Bazley's bounds for two electrons on a 4-sphere

Two electrons on the surface of a 4-sphere in ℝ⁵ have H = −½(∇₁² + ∇₂²) + V, with V = 5/r along the chord r, for unit radius. For a radius of 5 bohr the energy is E/25 hartree. E is the second level of symmetry ³P°, whose states are functions of r times z₁ − z₂.

Bounds are rounded outwards (lower ones down, upper ones up). Gaps and other percentages come from the printed numbers.

Write the state as f(r) times the free state with orbital momenta 0 and 1. On f, H = 2 + K + V, and means ⟨…⟩ have the weight r⁵(4 − r²) on [0, 2]. Here Krᵏ = ¼k(k + 8) rᵏ − k(k + 4) rᵏ⁻², so Kr² = −12 + 5r² and Kr⁴ = −32r² + 12r⁴. ⟨Krᵏ⟩ = 0 and ⟨r⟩ = 32/21 give ⟨r⁻¹⟩ = 24/35, ⟨r²⟩ = 12/5, ⟨r³⟩ = 128/33, ⟨r⁴⟩ = 32/5, ⟨r⁵⟩ = 1536/143, ⟨r⁶⟩ = 128/7, ⟨r⁷⟩ = 2048/65, ⟨r⁸⟩ = 384/7 and ⟨r⁹⟩ = 8192/85.

K has eigenfunctions f₀ = 1, f₁ = 1 − (5/12)r² and f₂ = 1 − r² + (7/32)r⁴, at 0, 5 and 12, and ⟨f₁²⟩ = ⟨1 − (5/6)r² + (25/144)r⁴⟩ = 1 − 2 + 10/9 = 1/9 and ⟨f₂²⟩ = ⟨1 − 2r² + (23/16)r⁴ − (7/16)r⁶ + (49/1024)r⁸⟩ = 1 − 24/5 + 46/5 − 8 + 21/8 = 1/40. If P projects on the first n, Schwarz's inequality gives Bazley's V ≥ P(PV⁻¹P)⁻¹P. K plus this smaller operator is an n × n matrix with all other levels untouched, so its levels are lower bounds. V⁻¹ = r/5 needs
⟨f₀|r|f₀⟩ = ⟨r⟩ = 32/21
⟨f₀|r|f₁⟩ = ⟨r − (5/12)r³⟩ = 32/21 − 160/99 = −64/693
⟨f₁|r|f₁⟩ = ⟨r − (5/6)r³ + (25/144)r⁵⟩ = 32/21 − 320/99 + 800/429 = 128/819
⟨f₀|r|f₂⟩ = ⟨r − r³ + (7/32)r⁵⟩ = 32/21 − 128/33 + 336/143 = −16/3003
⟨f₁|r|f₂⟩ = ⟨r − (17/12)r³ + (61/96)r⁵ − (35/384)r⁷⟩ = 32/21 − 544/99 + 976/143 − 112/39 = −160/9009
⟨f₂|r|f₂⟩ = ⟨r − 2r³ + (23/16)r⁵ − (7/16)r⁷ + (49/1024)r⁹⟩ = 32/21 − 256/33 + 2208/143 − 896/65 + 392/85 = 2888/85085.
Normalized, V⁻¹ ≈ [[0.3048, −0.05541, −0.006739], [−0.05541, 0.2813, −0.06739], [−0.006739, −0.06739, 0.2715]], which is inverted before rounding.
For n = 2, inverting and adding K gives [[3.4031, 0.6703], [0.6703, 8.6867]], with second eigenvalue 6.0449 + √(2.6418² + 0.6703²) ≈ 8.770 < 12, so E − 2 ≥ 8.770.
For n = 3, inverting and adding K gives [[3.421, 0.738, 0.268], [0.738, 8.939, 0.996], [0.268, 0.996, 15.937]], with second eigenvalue 8.888 < 21, so E − 2 ≥ 8.887.

From above, ⟨1/r − (5/12)r⟩ = 24/35 − 40/63 = 16/315 and ⟨1/r − (5/6)r + (25/144)r³⟩ = 24/35 − 80/63 + 200/297 = 928/10395 give the Ritz matrix [[3.429, 0.762], [0.762, 9.017]], with second eigenvalue 6.223 + √(2.794² + 0.762²) ≈ 9.119. Here are the bounds on E − 2, with gaps relative to V's shift of this level, about 3.91.
n | lower | upper | gap
2 | 8.770 | 9.120 | 9.0%
3 | 8.887 | 8.919 | 0.82%
4 | 8.9025 | 8.9111 | 0.22%
8 | 8.90884 | 8.90926 | 0.011%
16 | 8.909191 | 8.909209 | 0.00046%
32 | 8.90920703 | 8.90920767 | 1.6×10⁻⁵%
The last step divides the gap by 0.00046/(1.6×10⁻⁵) ≈ 29 ≈ 2^4.9, and 97% of the rest is the lower bound's, measured from the middle of the final enclosure. Even functions miss the cusp f′(0)/f(0) = 1. Inner projections and Rayleigh–Ritz on 6 powers of r, odd ones included (20 ms), give 8.90920765042 ≤ E − 2 ≤ 8.90920765068. Altogether 10.90920765042 ≤ E ≤ 10.90920765068.